A donor in a parabolic wire

The confinement has ω_x = 0.25 and ω_y = 1. In effective atomic units and without spin, H = ½p² + 0.03125x² + ½y² − 1/r. Enclose E, the second level with even parity under x → −x, even parity under y → −y and even parity under z → −z, in the 3D continuum.

Bounds, including intermediate ones, are rounded outwards (lower ones down, upper ones up), and each ε up to which W ≥ 0 is proved is rounded down. Gaps and percentages come from the printed numbers.

Expanded, H = H₀ − 1/r with H₀ = ½p² + 0.03125x² + ½y². Its normal modes have Ω = 0.25 along x; Ω = 1 along y, and motion along z is free. So its spectrum in the sector starts at E₀ = 0.625.

Dropping the harmonic terms leaves the Coulomb level n = 2, so E ≥ −1/8. Giving 0.26p² to the attraction puts its level n = 2 at −0.125/0.52. Then H₀ − 0.26p² starts at 0.625·√0.48 ≥ 0.4330. Together, E ≥ 0.1926.

To prove E ≥ ε, show that H − ε has at most one negative eigenvalue. For a share t of the kinetic energy, write H − ε = [t(p² + λ²)/2 − 1/r] + W. The bracket is diagonal in the Sturmians, which are Coulomb functions with the common exponent λ and ⟨1/r⟩ = 1. Its entries are tλn − 1, with n = radial nodes + ℓ + 1, so only the first few are negative. If W ≥ 0, then W ≥ WP(PWP)⁻¹PW for any projector P (Aronszajn), and with P on a few Sturmians that leaves a finite matrix. For one function φ, with w = ⟨s, Wφ⟩ on each Sturmian s, the determinant changes sign, so that one negative eigenvalue is lifted, if ⟨φ, Wφ⟩ + Σw²/(tλn − 1) < 0. Sturmians left out of a table have w = 0.

Take t = 0.46, λ = 1 and ε = 0.22. Then H₀ − 0.23p² starts at 0.625·√0.54 ≥ 0.45927. That is at least ε + tλ²/2 = 0.45, so W ≥ 0. For the single Sturmian φ with nℓ, abs(m) = 2s, 0,
  Wφ = [1.08/r − 0.72 + 0.03125x² + ½y²]φ.
The table has each operator's element between s and φ at λ = 1. By scaling, w is their sum with the weights −0.72, 0.03125 and 0.5, plus 1.08 for s = φ.
s (nℓ, abs(m)) | overlap | x² | y² | w | tλn − 1 | w²/(tλn − 1)
1s, 0 | −√2/2 | −3√2/2 | −3√2/2 | −0.6178 | −0.54 | −0.7068
2s, 0 | 2 | 7 | 7 | 3.359 | −0.08 | −141.0
3s, 0 | −√6/2 | −4√6 | −4√6 | −4.323 | 0.38 | 49.18
3d, 2 | 0 | −15/2 | 15/2 | 3.516 | 0.38 | 32.53
3d, 0 | 0 | 5√3/2 | 5√3/2 | 2.300 | 0.38 | 13.92
4s, 0 | 0 | 9√2/2 | 9√2/2 | 3.381 | 0.84 | 13.61
4d, 2 | 0 | 3√6 | −3√6 | −3.445 | 0.84 | 14.13
4d, 0 | 0 | −3√2 | −3√2 | −2.254 | 0.84 | 6.048
5s, 0 | 0 | −√10/2 | −√10/2 | −0.8400 | 1.3 | 0.5428
5d, 2 | 0 | −√21/2 | √21/2 | 1.074 | 1.3 | 0.8873
5d, 0 | 0 | √7/2 | √7/2 | 0.7028 | 1.3 | 0.3799
The last column and ⟨φ, Wφ⟩ = 3.359 add up to −7.1 < 0. That lifts one of the two negative eigenvalues, so E ≥ 0.22.

Now P takes all Sturmians with n ≤ N. The upper bound is Rayleigh–Ritz's in the same shells, with its own λ, and both are checked in interval arithmetic.
N | functions | λ | t | lower | upper | gap/binding | seconds, given λ
2 | 2 | 1.3 | 0.26 | 0.31 | 1.7 | 8.6 | 0.009
3 | 5 | 1 | 0.33 | 0.34 | 0.87 | 3.3 | 0.01
5 | 14 | 1.2 | 0.21 | 0.404 | 0.60 | 1.2 | 0.01
7 | 30 | 1.5 | 0.131 | 0.435 | 0.527 | 0.57 | 0.02
10 | 70 | 1.5 | 0.122 | 0.448 | 0.490 | 0.26 | 0.05
14 | 168 | 2 | 0.073 | 0.453 | 0.4691 | 0.099 | 0.08
20 | 440 | 2.5 | 0.048 | 0.4596 | 0.4631 | 0.022 | 0.5
The binding energy obeys 0.1619 ≤ E₀ − E ≤ 0.1654, and relative gaps use its lower end. The earlier lower bounds fall short of the best upper one by 363% (free atom), 167% (shared kinetic energy) and 150% (one-function projection).

Keeping only the lowest angular momenta, at N = 14 and the same λ, with t searched afresh:
max ℓ | its weight in ψ at N = 20 (uncertified) | lower | upper
0 | 0.2788 | 0.22 | 1.30
2 | 0.4269 | 0.364 | 0.76
4 | 0.1838 | 0.420 | 0.59
6 | 0.0698 | 0.441 | 0.518
8 | 0.0260 | 0.448 | 0.490

At N = 14 and λ = 2, a small t leaves more Sturmians with tλn < 1, and a large t makes W ≥ 0 fail sooner:
t | 1/(tλ) | W ≥ 0 is proved up to ε = | lower
0.007 | 71.4 | 0.6088 | none found
0.02 | 25.0 | 0.5787 | none found
0.04 | 12.5 | 0.5323 | 0.04
0.073 | 6.85 | 0.4557 | 0.453
0.14 | 3.57 | 0.2996 | 0.299

The best Ritz function's moments (uncertified) are ⟨1/r⟩ ≈ 0.303, ⟨x²⟩ ≈ 1.95, ⟨y²⟩ ≈ 0.492 and ⟨z²⟩ ≈ 21.3.

Other levels, bounded the same way:
sector | level | lower | upper | level − E ≥ | ≤
even in x, even in y, odd in z | 1 | 0.36884 | 0.36929 | −0.09426 | −0.09031
odd in x, even in y, even in z | 1 | 0.48167 | 0.48170 | 0.01857 | 0.02210
odd in x, even in y, odd in z | 1 | 0.6888 | 0.6917 | 0.2257 | 0.2321
even in x, even in y, even in z | 1 | −0.22477 | −0.22474 | −0.68787 | −0.68434

Varying a factor on the confining frequencies:
factor | E₀ | binding at least | at most
0.3 | 0.1875 | 0.15223 | 0.15226
0.7 | 0.4375 | 0.1579 | 0.1596
1 | 0.625 | 0.1619 | 0.1654